Second-order perturbation theory made rigorous: a lower bound on the ⁵P energy of Ni²⁴⁺

In Ni²⁴⁺, N = 4 electrons move around a fixed nucleus of charge Z = 28. In atomic units their nonrelativistic Hamiltonian is H = Σ h_i + Σ 1/r_ij, with h = −½∇² − Z/r and the second sum over the 6 pairs. We bound E, the lowest energy with total spin S = 2, orbital angular momentum L = 1 and even parity, in the continuum and not just in a basis set. H conserves those and the z components of S and L, so we fix them all. States and levels of H always mean those of this sector. Working is shown rounded, but the final bounds have been verified in interval arithmetic from the exact integrals. Bounds on E are rounded outwards, and the windows between them come from the printed numbers. Some other working uses unrounded values, so its last digits may not match, and a number printed as zero may only be small.

Shells and pairs
The levels of h are −Z²/2n², which is −392 for the K shell (1s) and −98 for the L shell (2s and 2p). Call everything orthogonal to them external, or X. There h ≥ −Z²/18 = −43.56. All the spins are parallel, so the K shell holds at most one electron. The lowest occupation of the shells is KL³, with a one-electron energy of −(7/8)Z² = −686. Its only ⁵P term comes from the configuration 1s 2s 2p². Call it Φ. Here are the hydrogenic pair states ψ, with the mean number of pairs that Φ has in each. The last column is the squared norm of the part of ψ/r₁₂ in which both electrons are external.
pair | number | ⟨r₁₂⟩ | ⟨1/r₁₂⟩ | both external
1s2s ³S | 1 | 0.2236 | 5.262 | 0.775
1s2p ³P° | 2 | 0.1922 | 6.320 | 3.44
2s2p ³P° | 2 | 0.3181 | 3.719 | 1.25
2p² ³P | 1 | 0.2578 | 4.594 | 2.83

The upper bound
Summed over the pairs, the repulsion is 5.262 + 2·6.320 + 2·3.719 + 4.594 = 29.93, so the hydrogenic state has the energy −656.07. With Z − q in place of Z in its orbitals, it has −(7/8)(Z² − q²) + 1.069(Z − q). That is least at q = 0.611, and gives E ≤ −656.39. Hydrogenic orbitals with the separate charges 28 for 1s, 27.3 for 2s and 26.6 for 2p, made orthogonal in order of n, give E ≤ −656.65.

Floors under the other states
Bazley's inequality says that 1/r₁₂ ≥ Π(Π r₁₂ Π)⁻¹Π for any projector Π on pair states. For each pair we may choose Π according to where the other electrons are, since that commutes with everything that acts on the pair. Take Π to project on the KL or LL pair states, whichever makes the number of K electrons 1, and Π = 0 if neither does. The resulting Hamiltonian conserves the occupation of the shells. With one K electron, each pair within the K and L shells keeps a repulsion of 1/⟨r₁₂⟩. All other pairs keep nothing.

In KL²X, the K and L electrons must have spin 3/2. Of such terms, 1s 2s 2p ⁴P° keeps the least repulsion, 4.472 + 5.203 + 3.144 = 12.82. In the same way, each other occupation that occurs in the sector has a floor under its energy.
occupation | one-electron energy ≥ | lowest term | repulsion kept | floor
KL²X | −631.56 | 1s 2s 2p ⁴P° | 12.82 | −618.74
KLX² | −577.11 | 1s 2s ³S | 4.47 | −572.64
L³X | −337.56 | – | 0 | −337.56
L²X² | −283.11 | – | 0 | −283.11
Of the remaining occupations that symmetry doesn't rule out, KX³ has the lowest floor, −522.67.
Φ itself keeps a repulsion of 25.04, for an energy of −660.96. So far, then, E ≥ −660.96.

Treating Φ exactly
We needn't give up any repulsion in Φ. Let μ = ⟨Φ|H|Φ⟩ = −656.07, and let R = (H − μ)Φ be the residual. Divide the states orthogonal to Φ into parts, such that H is at least the operator that equals μ + g_c on part c, and let w_c be the squared norm of R in that part. For a state aΦ + Σ χ_c, completing the square in each χ_c gives
⟨H − μ + x⟩ ≥ x|a|² + Σ [2 Re(a⟨χ_c|R⟩) + (x + g_c)|χ_c|²] ≥ [x − Σ w_c/(x + g_c)]|a|².
So E ≥ μ − x whenever every x + g_c is positive and x ≥ Σ w_c/(x + g_c). This is the Feshbach–Schur, or Löwdin, bound. Each gap g_c is a floor less μ.

Since Φ is an eigenstate of Σ h_i, R is just the part of (Σ 1/r_ij)Φ that is orthogonal to Φ. Its weight in L²X² is 0.775 + 2·3.44 = 7.65. Its weight in KL²X can be estimated from the spherical mean Y(r) of the potential that an outer electron feels from the others. The external part of Y times its orbital has a squared norm of ⟨Y²⟩ less the part within K and L, which is 261.4 − 232.5 = 28.8 for 2s and 295.3 − 269.7 = 25.6 for 2p. That adds up to 80.0 over the outer electrons, and with exchange and the other moves it is 54.4. Its whole squared norm is the variance σ² = 68.7, and the lowest gap is g = 37.33. Temple's inequality would give x = σ²/g = 1.84. Our inequality with a single part needs x(x + 37.33) = 68.7, or x = 1.76. But not all of R lies at the lowest floor. With one part for each occupation, x = 1.49:
part | weight w | gap g | w/(x + g)
KL²X | 54.4 | 37.33 | 1.40
KLX² | 5.32 | 83.43 | 0.06
L³X | 1.31 | 318.5 | 0.00
L²X² | 7.65 | 373.0 | 0.02

Step 1
We can divide a part further by the hydrogenic shell n of its external electrons, counting the continuum as n = ∞. Beyond shell n, each has h ≥ −Z²/2(n + 1)². At each step we try separating the next shell wherever we can, as far as n = 4 for one external electron and n = 3 for two.

Fixing the angular momentum l of a lone external electron fixes the parity of the others and limits their L, which can rule out their lowest term. In each part of KL²X that isn't yet divided by l, we try separating the l with the most weight among those that would raise the floor.

The Hamiltonian H′ behind the floors discards D = H − H′ ≥ 0, whose mean in Φ is Δ = 29.93 − 25.04 = 4.89. With P = |Φ⟩⟨Φ|, our bound amounts to dropping (1 − P)D(1 − P). If we drop (1 − τP)D(1 − τP) instead, R is multiplied by τ, and Φ loses (1 − τ)²Δ. Writing s = Σ w_c/(x + g_c), the condition becomes x ≥ (1 − τ)²Δ + τ²s, which at the best τ is x ≥ sΔ/(s + Δ).

Of the five divisions that we try, we list the best two.
try | x falls by
separate n = 3 in KL²X | 0.29
separate n = 3 in KLX² | 0.01
use the discarded repulsion | 0.34
So we use the discarded repulsion. Then x = 1.15, with s = 1.50.

Step 2
try | x falls by
separate n = 3 in KL²X | 0.18
separate l = 0 in KL²X | 0.01
separate n = 3 in KLX² | 0.01
separate n = 3 in L³X | 0.00
separate n = 3 in L²X² | 0.00
So we separate n = 3 in KL²X. Then x = 0.97, with:
part | weight w | gap g | w/(x + g)
KL²X with n = 3 for X | 19.1 | 37.33 | 0.50
KL²X with n ≥ 4 for X | 35.3 | 56.38 | 0.62

Step 3
The floors don't need any repulsion in Φ. So where Π would put a pair's electron back in the L shell to make KL³, we can instead project on pairs with that electron in shell n = 3. The largest eigenvalue of r₁₂ is under 13.62/Z with a K partner and 16.81/Z with an L partner, so that shell's floor in KL²X rises by 28(1/13.62 + 2/16.81) = 5.39. But Φ then keeps no repulsion, so Δ grows to 29.93.

Of the six divisions that we try, we list the best three.
try | x falls by
separate l = 0 in KL²X with n = 3 for X | 0.00
separate n = 4 in KL²X | 0.04
separate n = 3 in KLX² | 0.01
let the n = 3 electron of KL²X feel the repulsion | −0.13
So we separate n = 4 in KL²X. Then x = 0.92, with:
part | weight w | gap g | w/(x + g)
KL²X with n = 4 for X | 5.35 | 56.38 | 0.09
KL²X with n ≥ 5 for X | 30.0 | 65.20 | 0.45

Step 4
Of the six divisions that we try, we list the best three.
try | x falls by
separate l = 0 in KL²X with n = 3 for X | 0.00
separate l = 0 in KL²X with n ≥ 5 for X | 0.00
separate n = 3 in KLX² | 0.01
let the n = 3 electron of KL²X feel the repulsion | −0.11
We keep a try only if it lowers x by at least 0.02, before rounding. Here none does, so we stop.

The proof
Take x = 0.93. The lowest gap of any state is 37.33, so every x + g_c is positive, and Σ w_c/(x + g_c) = 19.085/38.259 + 5.3515/57.315 + 29.997/66.135 + 5.3249/84.357 + 1.3113/319.44 + 7.6456/373.88 = 1.133. With Δ = 4.890, that makes sΔ/(s + Δ) = 0.920 ≤ x. So E ≥ μ − 0.93, with μ ≥ −656.07.

Result
−657.00 ≤ E ≤ −656.65. The window of 0.35 is 1.2% of the hydrogenic state's repulsion, where Bazley's inequality alone left 4.31.